Certified correlations of the spin-(½, 1) XXZ bond-alternating chain with single-ion anisotropy

Each cell n ∈ ℤ has spins aₙ and bₙ of lengths ½ and 1 (ħ = 1), and

H = Σₙ [aˣₙbˣₙ + aʸₙbʸₙ + 0.25 aᶻₙbᶻₙ + 0.5 (bˣₙaˣₙ₊₁ + bʸₙaʸₙ₊₁) + 0.125 bᶻₙaᶻₙ₊₁ + 2 (bᶻₙ)²].

Bound the mean of O = (bᶻₙ)², averaged over n, in every ground state, and then other correlations.

Bounds, including those on probabilities, are rounded outwards (lower ones down, upper ones up). Widths and probabilities come from the printed bounds.

The spectrum of O runs from 0 to 1. A matrix-product state of bond dimension χ = 48 has energy at most U = −0.3968 per cell. A ground state of H is a trial state for H + tΣₙO, so if that operator's energy is at least L(t), then t⟨O⟩ ≥ L(t) − U.

For t = 1, that operator is the sum of the translates of

K = 0.44 (aˣ₁bˣ₁ + aʸ₁bʸ₁) + 0.56 (aˣ₂bˣ₂ + aʸ₂bʸ₂) + 0.1 aᶻ₁bᶻ₁ + 0.15 aᶻ₂bᶻ₂ + 0.28 (bˣ₁aˣ₂ + bʸ₁aʸ₂) + 0.22 (bˣ₂aˣ₃ + bʸ₂aʸ₃) + 0.08 bᶻ₁aᶻ₂ + 0.045 bᶻ₂aᶻ₃ + 1.44 (bᶻ₁)² + 1.56 (bᶻ₂)².

The sectors of K begin at −0.305 for total Sᶻ = ±½, −0.199 for ±3/2, 1.401 for ±5/2 and 3.1875 for ±7/2. So ⟨O⟩ ≥ (−0.305 + 0.3968)/1 ≥ 0.091.

For t = −1, take

K = aˣ₂bˣ₂ + aʸ₂bʸ₂ + 0.25 aᶻ₂bᶻ₂ + 0.5 (bˣ₁aˣ₂ + bʸ₁aʸ₂) + 0.125 bᶻ₁aᶻ₂ + 0.3 (bᶻ₁)² + 0.7 (bᶻ₂)².

The sectors of K begin at −0.6513 for total Sᶻ = ±½, −0.199 for ±3/2 and 1.1875 for ±5/2. So ⟨O⟩ ≤ (−0.652 + 0.3968)/(−1) ≤ 0.256.

Averaged over translations, any state's density matrix on the consecutive sites b₁, a₂, b₂, a₃, b₃, a₄, b₄ (written b₁…b₄) has equal marginals on its first and last five spins. Minimizing the energy over all such matrices, at round values of t picked with hindsight from the optimization below, gives:

t | L(t) | ⟨O⟩
−1 | −0.602 | ≤ 0.206
−0.5 | −0.492 | ≤ 0.191
−0.2 | −0.4396 | ≤ 0.214
0.2 | −0.3833 | ≥ 0.067
0.5 | −0.349 | ≥ 0.095
1 | −0.302 | ≥ 0.094

With t optimized for each side, and shown rounded, the interval closes as follows. Each row rests on separate certificates, which are not printed. Widths are fractions of the operator's spectral range.

best cluster tried of each length, by L(0) | L(0) | best t (lower, upper) | ⟨O⟩ | width | time
b₁a₂b₂ | −0.457 | 1.7, −1.0 | 0.064 to 0.255 | 19% | 0.06 s
a₁…b₂ | −0.457 | 1.7, −1.0 | 0.064 to 0.255 | 19% | 0.08 s
a₁…a₃ | −0.417 | 0.83, −0.60 | 0.092 to 0.209 | 12% | 0.1 s
a₁…b₃ | −0.411 | 0.6907, −0.523 | 0.097 to 0.192 | 9.5% | 0.3 s
b₁…b₄ | −0.410 | 0.66, −0.505 | 0.097 to 0.189 | 9.2% | 2 s

Without any U, b₁…b₄ allows 0 to 1; with U = −0.24999 (χ = 1), 0.022 to 0.334; with U = −0.381 (χ = 2), 0.079 to 0.215; with U = −0.3943 (χ = 4), 0.094 to 0.194.

The same method bounds other means. The last two columns, from the density matrix that gives L(0) and from the trial state, are uncertified.

operator | spectral range | proved on b₁…b₄ | width | at L(0) | trial state
aˣₙbˣₙ + aʸₙbʸₙ | 1.414 | −0.535 to −0.398 | 9.7% | −0.470 | −0.464
aᶻₙbᶻₙ | 1 | −0.088 to −0.042 | 4.6% | −0.064 | −0.062
bˣₙaˣₙ₊₁ + bʸₙaʸₙ₊₁ | 1.414 | −0.465 to −0.322 | 10% | −0.397 | −0.375
bᶻₙaᶻₙ₊₁ | 1 | −0.069 to −0.021 | 4.8% | −0.045 | −0.040
(bᶻₙ)² | 1 | 0.097 to 0.189 | 9.2% | 0.140 | 0.138
aᶻₙaᶻₙ₊₁ | 0.5 | −0.106 to −0.022 | 17% | −0.062 | −0.049
aˣₙaˣₙ₊₁ + aʸₙaʸₙ₊₁ | 1 | 0.237 to 0.305 | 6.8% | 0.279 | 0.254
bᶻₙbᶻₙ₊₁ | 2 | −0.024 to 0.007 | 1.6% | −0.006 | −0.005
bˣₙbˣₙ₊₁ + bʸₙbʸₙ₊₁ | 2.828 | 0.247 to 0.583 | 12% | 0.419 | 0.388

These averages over n have consequences. The spin bₙ has z component 0 with mean probability 81.1 to 90.3%. The sign of ⟨bᶻₙbᶻₙ₊₁⟩ stays open.